A ring of 26 squares around 1/6 of a flux quantum

· · · · · A B C
D E F G H I · ·
J K L M N O P ·
Q R ○ ○ S T U ·
V W X Y Z · · ·

A flux f = 1/6 threads the hole ○, and the lettered unit squares are field-free, with Neumann walls. Bound the lowest eigenvalue λ₁ of the continuum magnetic Laplacian.

Bounds, including those on the difference between two levels, are rounded outwards (lower ones down, upper ones up). Gaps and that difference come from the printed bounds.

For an upper bound, let ψ have constant modulus, and let its phase change only across the strips from the hole to the outside: X and Y of length 1; FL, GM and QR of length 2; STU of length 3. They add like resistors, to Σ1/length = 23/6, so λ₁ ≤ (π/3)²/(26×23/6) ≤ 0.0111.

From below, split ψ into its means on the squares and a remainder, which costs at least π². That gives 1/λ₁ ≤ 1/a + 1/π², where a is the lowest level of the squares' graph Laplacian, with the phase π/3 on WX. Less 0.00535, that matrix has these Gaussian pivots:

square | neighbours | diagonal | pivot
A | B I | 1.99465 | 1.995
B | A C | 1.99465 | 1.493
C | B | 0.99465 | 0.325
D | E J | 1.99465 | 1.995
E | D F K | 2.99465 | 2.493
F | E G L | 2.99465 | 2.594
G | F H M | 2.99465 | 2.609
H | G I N | 2.99465 | 2.611
I | A H O | 2.99465 | 1.595
J | D K Q | 2.99465 | 2.374
K | E J L R | 3.99465 | 2.876
L | F K M | 2.99465 | 2.013
M | G L N | 2.99465 | 1.806
N | H M O S | 3.99465 | 2.671
O | I N P T | 3.99465 | 2.703
P | O U | 1.99465 | 1.625
Q | J R V | 2.99465 | 2.412
R | K Q W | 2.99465 | 1.795
S | N T Z | 2.99465 | 2.492
T | O S U | 2.99465 | 1.923
U | P T | 1.99465 | 0.509
V | Q W | 1.99465 | 1.401
W | R V X | 2.99465 | 1.169
X | W Y | 1.99465 | 1.139
Y | X Z | 1.99465 | 1.117
Z | S Y | 1.99465 | 0.00025

All 26 are positive, so a > 0.00535 and λ₁ ≥ 0.00534. On Crouzeix–Raviart triangles of diameter h:

h | edges | Liu's bound | linear Ritz | gap/Ritz | time
1 | 173 | 0.00580 | 0.00702 | 17% | 30 ms
1/2 | 658 | 0.00612 | 0.00662 | 7.6% | 60 ms
1/4 | 2564 | 0.00626 | 0.00646 | 3.1% | 90 ms
1/8 | 10120 | 0.006317 | 0.006395 | 1.2% | 0.4 s

Given Liu's bound on a higher level, Lehmann–Goerisch with quartic elements encloses two.

f | graph bound | given | λ₁ | λ₂ | strips' bound
1/16 | 0.000769 | λ₃ ≥ 0.277 | 0.0009129 to 0.0009131 | 0.1353 to 0.1354 | 3π²/19136 ≤ 0.00155
1/8 | 0.00303 | λ₃ ≥ 0.271 | 0.003614 to 0.003616 | 0.1321 to 0.1322 | 3π²/4784 ≤ 0.00619
1/6 | 0.00534 | λ₃ ≥ 0.265 | 0.006355 to 0.006356 | 0.1288 to 0.1289 | π²/897 ≤ 0.0111
1/4 | 0.0115 | λ₃ ≥ 0.253 | 0.01379 to 0.01380 | 0.1196 to 0.1197 | 3π²/1196 ≤ 0.0248
3/8 | 0.0230 | λ₃ ≥ 0.241 | 0.02766 to 0.02767 | 0.1027 to 0.1028 | 27π²/4784 ≤ 0.0558
7/16 | 0.0278 | λ₃ ≥ 0.238 | 0.03348 to 0.03349 | 0.09578 to 0.09579 | 147π²/19136 ≤ 0.0759
1/2 | 0.0297 | λ₃ ≥ 0.237 | 0.03587 to 0.03588 | 0.09299 to 0.09300 | 3π²/299 ≤ 0.0991

At f = 1/2 they avoid crossing by 0.0571 to 0.0572, and the lower quartic state has these probabilities, in percent and uncertified:

  ·   ·   ·   ·   · 6.9 7.8 8.3
3.3 3.6 4.1 4.6 5.2 5.9   ·   ·
2.8 3.1 3.8 4.4 4.6 5.0 5.2   ·
2.1 1.9   ○   ○ 3.3 4.3 5.0   ·
1.6 1.0 0.1 0.4 1.7   ·   ·   ·